Young-diagram inequalities for an SU(4) strip with two sites and two triangles per cell

For each n ∈ ℤ, the sites aₙ and bₙ have four states (colours), P swaps two sites, and

H = Σₙ [P(aₙ, bₙ) + 2 [P(aₙ, aₙ₊₁) + P(aₙ, bₙ₊₁) + P(bₙ, aₙ₊₁)]].

Bound the ground-state energy per cell, e, in exact rationals.

Bounds and percentage ranges are rounded outwards (lower ends down, upper ends up), but values after ≈ are rounded to the nearest. The gap and percentages come from the printed bounds.

Averaged over n, let x = ⟨P(aₙ, bₙ)⟩, y = ⟨P(aₙ, aₙ₊₁)⟩ and z = ⟨P(aₙ, bₙ₊₁) + P(bₙ, aₙ₊₁)⟩/2, so that e = x + 2y + 4z. A block here is two groups of sites, with one coupling inside each and one between them. The sum P(A) of all swaps in a group equals Σ(column − row) over the boxes of its Young diagram, which has at most four rows and is written by row lengths. The swaps across are P(A; B) = P(A ∪ B) − P(A) − P(B), and α⊗β → γ gives the diagrams of A, B and A ∪ B. A block's lowest level, averaged over its images under the lattice's symmetries, is a linear inequality on the means, and a linear program combines these.

Single bonds give x ≥ −1, y ≥ −1 and z ≥ −1, so e ≥ −1 − 2 − 4 = −7. Such blocks of three or four gain nothing in x, y and z alone.

Blocks of five sites:
- P(b₁, b₂, a₃, b₃; a₂) is least for [211]⊗[1] → [2111], at −5 + 2 = −3, so x + y + 2z ≥ −3 (the last optimum had −4).
- P(a₁, b₁, a₃, b₃; a₂) is least for [211]⊗[1] → [2111], at −5 + 2 = −3, so y + z ≥ −3/2 (was −2).
Then e = (x + y + 2z) + (y + z) + z ≥ −3 − 3/2 − 1 = −11/2 = −5.5. An optimal point is x = −1/2, y = −1/2, z = −1.

Blocks of six sites:
- P(a₁, b₁, b₂, a₃, b₃; a₂) is least for [221]⊗[1] → [2211], at −5 + 2 = −3, tied with [311]⊗[1] → [3111], so x + 2y + 2z ≥ −3 (was −7/2).
Then e = (x + 2y + 2z) + 2z ≥ −3 − 2 = −5. An optimal point is x = −3/5, y = −1/5, z = −1.

Bring in the uncoupled p = ⟨P(aₙ, aₙ₊₂)⟩, which must cancel in the end:
- P(a₁, b₂, b₃, a₄; a₂, a₃) is least for [211]⊗[2] → [2211], at −5 + 2 − 1 = −4, tied with [22]⊗[11] → [2211], [22]⊗[2] → [222] and [31]⊗[11] → [3111], so x + y + z + p ≥ −2.
- P(a₁, b₁, a₃, b₃, a₄; a₂) is least for [221]⊗[1] → [2211], at −5 + 2 = −3, tied with [311]⊗[1] → [3111], so 2y + 2z + p ≥ −3.
- 2P(a₁, a₃; b₂) − P(a₁, a₃) is least for [11]⊗[1] → [111], at 2(−3 + 1) − (−1) = −3, tied with [2]⊗[1] → [21], so 4z − p ≥ −3.
Then e = (2/3)(x + 2y + 2z) + (1/3)(x + y + z + p) + (1/6)(2y + 2z + p) + (1/2)(4z − p) ≥ −2 − 2/3 − 1/2 − 3/2 = −14/3 ≈ −4.6667. An optimal point is x = −1/3, y = −1/2, z = −5/6, p = −1/3.

All two-group blocks of up to six among seven consecutive sites (ordered a₁, b₁, a₂, …), with 10 unknowns, stay at −14/3. The uncoupled p was picked with hindsight, by trying subsets of the means in this program's certificate.

From above, take products of antisymmetrized blocks. A swap is −1 inside one, and between blocks its mean is the chance of equal colours. Periods of 1, 2, 3 and 4 cells were searched.
- Single sites, repeated every two cells: give colour 1 to a₁, colour 2 to b₁, b₂ and colour 3 to a₂. Then x = 0, y = 0 and z = 0, so e ≤ 0.
- Pairs, repeated every four cells: antisymmetrize a₁b₂ in colours {1, 2}, b₁a₂ in colours {3, 4}, a₃b₄ in colours {3, 4} and b₃a₄ in colours {1, 2}. Then x = 0, y = (2×0 + 2×1/2)/4 = 1/4 and z = (−4×1 + 4×0)/8 = −1/2, so e ≤ −3/2 = −1.5.
- Up to four sites, repeated every two cells: antisymmetrize a₁b₁a₂b₂ in a singlet. Then x = −1, y = (−1 + 1/4)/2 = −3/8 and z = (−2×1 + 2×1/4)/4 = −3/8, so e ≤ −13/4 = −3.25.

Numerically, weighted clusters of 8 sites certify e ≥ −4.153 (2 s), and a matrix-product state of bond dimension 32 certifies e ≤ −3.768 (6 s). The gap between the rational bounds −14/3 and −13/4 is 1.42, about 26% of the best upper bound's depth below the infinite-temperature energy of 1.75. By the numerical bounds, the rational lower bound's own error is 36 to 64% of that gap.

The matrix-product state has x = −0.7657, y = −0.4288, z = −0.5363 and p = 0.3672 (uncertified). Its excess over −14/3, which includes its own error, is the sum of each inequality's slack times its multiplier:

inequality | slack | multiplier | product
x + 2y + 2z ≥ −3 | 0.3041 | 2/3 | 0.2027
x + y + z + p ≥ −2 | 0.6364 | 1/3 | 0.2121
2y + 2z + p ≥ −3 | 1.4370 | 1/6 | 0.2395
4z − p ≥ −3 | 0.4876 | 1/2 | 0.2438

These products, from the rounded means, add up to 0.8981.

With coupling J on the y and z bonds, e = x + Jy + 2Jz. Keep to coupled pairs. Other blocks then matter too:
- 2P(a₁, a₂; b₁) − P(a₁, a₂) is least for [11]⊗[1] → [111], at 2(−3 + 1) − (−1) = −3, tied with [2]⊗[1] → [21], so 2x − y + 2z ≥ −3.

J | optimal x, y, z | e ≥
0 to 3/4 | −1, −1/3, −2/3 | −1 − (5/3)J
3/4 to 2 | −3/5, −1/5, −1 | −3/5 − (11/5)J
2 to 4 | 0, −1/2, −1 | −(5/2)J